Sums of squares for a spin-½ chain with XIZ, XX and Z terms

Each site n ∈ ℤ has a spin ½, with Pauli matrices Xₙ, Yₙ, Zₙ, and

H = Σₙ [XₙZₙ₊₂ − 0.5 XₙXₙ₊₁ − 0.25 Zₙ].

Bound the ground-state energy per site, e, by writing H as a constant plus squares.

Bounds are rounded outwards (lower ones down, upper ones up). Gaps come from the printed numbers.

Term by term, e ≥ −1.75. Anticommuting terms do better, with a term shared among its translates where that helps: (−0.5X₁X₂ − 0.25Z₁)² = 0.3125 and (0.5X₁Z₃ + 0.5X₃Z₅)² = 0.5, so e ≥ −√0.3125 − √0.5 ≥ −1.267.

A square A†A has a nonnegative mean, and a Pauli string's lies in [−1, 1]. Write ≃ for equality once summed over translates.
A = 5 + X₃ − Z₃ + iY₄ − 2X₃X₄ + 3X₁Z₃ + X₃Z₅ has A†A = 42 − 6X₁ + 10X₃ − 10Z₃ − 4X₄ + 2Z₅ − 20X₃X₄ + 4X₃Z₄ − 4X₄Z₅ + 30X₁Z₃ + 10X₃Z₅ ≃ 42 − 8Z₁ − 20X₁X₂ + 40X₁Z₃.
The summand of H is then ≃ 0.025 A†A − 1.05 − 0.05 Z₁, so e ≥ −1.05 − 0.05 = −1.1.

Matrix-product states of bond dimension χ give e ≤ −0.977 (χ = 2), −1.0029 (χ = 4) and −1.0030 (χ = 8 to 32). The best product state found has −0.9500, which puts the correlation energy at about 0.0530. Gaps to −1.0030 below are fractions of that.

A semidefinite program finds the best squares built from all strings, of limited length, in a window of sites, with leftover terms of H bounded by their size:

most factors | most sites spanned | window | strings | e ≥ | gap | time
1 | 1 | 4 | 13 | −1.385 | 721% | 0.02 s
1 | 1 | 12 | 37 | −1.384 | 719% | 0.03 s
2 | 2 | 4 | 40 | −1.129 | 238% | 0.03 s
2 | 2 | 10 | 112 | −1.096 | 175% | 0.4 s
2 | 3 | 6 | 100 | −1.0123 | 18% | 0.3 s
3 | 3 | 4 | 112 | −1.129 | 238% | 0.2 s
3 | 3 | 6 | 208 | −1.0114 | 16% | 3 s
2 | 3 | 10 | 184 | −1.0054 | 4.5% | 3 s

So −1.0054 ≤ e ≤ −1.0030. The lower bound comes from the row (2, 3, 10), by a separate certificate that is not printed. The row (2, 3, 6) falls from −1.0123 to −1.014 when the squares may not use Xₙ anywhere, −1.014 without Zₙ, −1.0129 without XₙYₙ₊₂, −1.0128 without Yₙ, −1.0128 without YₙZₙ₊₂, −1.0128 without XₙXₙ₊₂, −1.0127 without XₙZₙ₊₂ and −1.0127 without the identity. Other strings, which it uses no more than these, were not tested.

uncertified mean | best row's optimum | trial state
XₙZₙ₊₂ | −0.573 | −0.565
XₙXₙ₊₁ | 0.570 | 0.577
Zₙ | 0.587 | 0.598